The third D level of four bosons on a centre of charge 6, by projecting the repulsion

Four identical spinless bosons of unit mass and charge −1 move around a fixed charge Z = 6. In the continuum and in atomic units, H = Σᵢ(pᵢ²/2 − 6/rᵢ) + Σᵢ<ⱼ 1/rᵢⱼ. The sector D has L = 2 and even parity, with multiplets at E₁ ≤ E₂ ≤ …. Enclose E₃.

Bounds and ranges are rounded outwards (lower ends down, upper ends up), with the blocks' levels rounded down. The shares kept and each step's gap come from the printed numbers.

Without repulsion the orbitals lie at −18/n², and D begins with 1s³3d at −56; 1s³4d at −55.125; 1s³5d at −54.72; 1s³6d at −54.5. So E₃ ≥ −54.72. As Z → ∞ the third level becomes 1s³5d. The hydrogenic Slater integrals of 1s³5d, in units of Z, are F⁰ = 5/8 for 1s²; F⁰ = 402821/10077696, G² = 99875/272097792 for 1s5d.

For a projector P on pair functions, Cauchy–Schwarz gives 1/r₁₂ ≥ P(P r₁₂ P)⁻¹P (Bazley). With a single function this replaces ⟨1/r₁₂⟩ by 1/⟨r₁₂⟩. At Z = 6 the six pairs of 1s³5d D are:
pair | number | ⟨1/r₁₂⟩ | ⟨r₁₂⟩ | share kept
1s² S | 3 | F⁰ = 3.750 | 0.3646 | 73%
1s5d D | 3 | F⁰ + G²/5 = 0.2403 | 5.757 | 72%
Summed over pairs, that keeps 8.75 of a repulsion of 12.0.

Let P cover all pairs from 1s, 3d–5d, so that a boson outside this set feels no repulsion. Lower all omitted orbitals of each l to the first of them, written for instance ≥6d (Fox). This comparison Hamiltonian splits into blocks. The inner block, with all four in the set, has 110 states, starting at −46.278, −46.042 and −45.506. The others have infinitely degenerate levels. Here are the lowest few, one for each symmetry of the core, which is named by its largest component:
1s³ S + ≥6d: −45.772 − 18/36 ≥ −46.272
1s² S + ≥2p, ≥2p: −33.258 − 18/4 − 18/4 ≥ −42.258
The first undercuts −45.506, so E₃ ≥ −46.272.

Next we add hydrogenic shells or compact orbitals r^(l+j) exp(−12r), j = 0, 1, …, whose one-boson levels are also replaced by lower bounds. Compact (1,1) means one s and one p in all. At each step E₃ lies above the lesser of the two block columns, and below full CI in the same orbitals, all verified in interval arithmetic. Gaps are relative to 10.996, the best CI energy's rise above −54.72, and times leave out the integrals and the other moves.
step | added | states | inner block's third level | lowest other block | CI | gap | seconds | other moves tried, and their gaps
1 | 1s, 3d–5d | 110 | −45.506 | S + ≥6d at −46.272 | −41.991 | 39% | 0.2 | –
2 | compact (1,1) | 203 | −44.219 | S + ≥6d at −44.981 | −42.286 | 25% | 0.2 | 6d–7d: 28%
3 | 6d–7d | 899 | −44.662 | S + ≥8d at −44.763 | −43.223 | 14% | 0.3 | compact (2,2,1): 17%
4 | compact (2,2,1) | 2322 | −44.134 | S + ≥8d at −44.234 | −43.554 | 6.2% | 0.6 | 8d–9d: 13%
5 | compact (3,3,2,1) | 6727 | −43.956 | S + ≥8d at −44.057 | −43.677 | 3.5% | 1.5 | 8d–9d: 5.3%
6 | compact (5,4,3,2) | 17870 | −43.888 | S + ≥8d at −43.989 | −43.723 | 2.4% | 3.4 | 8d–9d: 2.5%
7 | 8d–9d | 29742 | −43.889 | S + ≥10d at −43.887 | −43.724 | 1.5% | 5.3 | compact (7,6,5,4,3): 1.9%
8 | 4f | 36843 | −43.889 | S + ≥10d at −43.887 | −43.724 | 1.5% | 7.2 | 10d: 1.5%
Step 3 moves the limiting block's ≥6d to ≥8d, worth 18(1/36 − 1/64) = 0.219, and the bound, now set by S + ≥8d, gains 0.218. Step 7 moves the limiting block's ≥8d to ≥10d, worth 18(1/64 − 1/100) = 0.101, and the bound, now set by the inner block, gains 0.100. Thus −43.889 ≤ E₃ ≤ −43.724, from step 8.

These diagnostics are uncertified, and use unrounded values. The last CI state's repulsion of 10.0 comes mainly from the pair symmetries below. The fourth column is the share that the projection misses in each step's own CI state. The last is how far the third inner level, whichever state that then is, falls if this symmetry's repulsion is dropped.
symmetry | pairs | repulsion | missed at steps 1–8 | fall
S | 3.00 | 9.66 | 27%, 6.6%, 6.6%, 2.9%, 2.0%, 1.6%, 1.6%, 1.6% | 10.3
D | 3.00 | 0.359 | 24%, 24%, 0.55%, 0.56%, 0.52%, 0.48%, 0.38%, 0.35% | 0.538
In all 0.15 is missed, 99% of it in S pairs, against a last gap of 0.165. Traces aside, the CI state (in brackets, the inner block's) has 2.997 (2.997) s, 0.003 (0.002) p and 1.000 (1.000) d bosons, and in unscreened orbitals it includes 42% (44%) 1s³6d, 40% (38%) 1s³7d, 4.8% (3.9%) 1s³5d and 4.6% (4.8%) 1s³3d.

The D continuum starts at the lowest S level of three bosons, which a separate calculation puts in [−43.56, −43.55]. So E₃ is bound by 0.16 to 0.34. Step 8's other eigenvalues put E₁ in [−44.212, −44.044] and E₂ in [−43.991, −43.825]. With the inner block's next level in place of its third, the best step gives only E₄ ≥ −43.887, which proves no gap above E₃.

Beyond first order, Δ = E₃ + (38/25)Z² − 1.99513Z lies in [−1.140, −0.974]. Projection and CI at other charges give:
Z = 4 (1s, 2p, 3d–10d + 14 compact): E₃ in [−17.452, −17.310], Δ in [−1.113, −0.970]
Z = 10 (1s, 3d–7d + 25 compact): E₃ in [−133.251, −133.025], Δ in [−1.203, −0.976]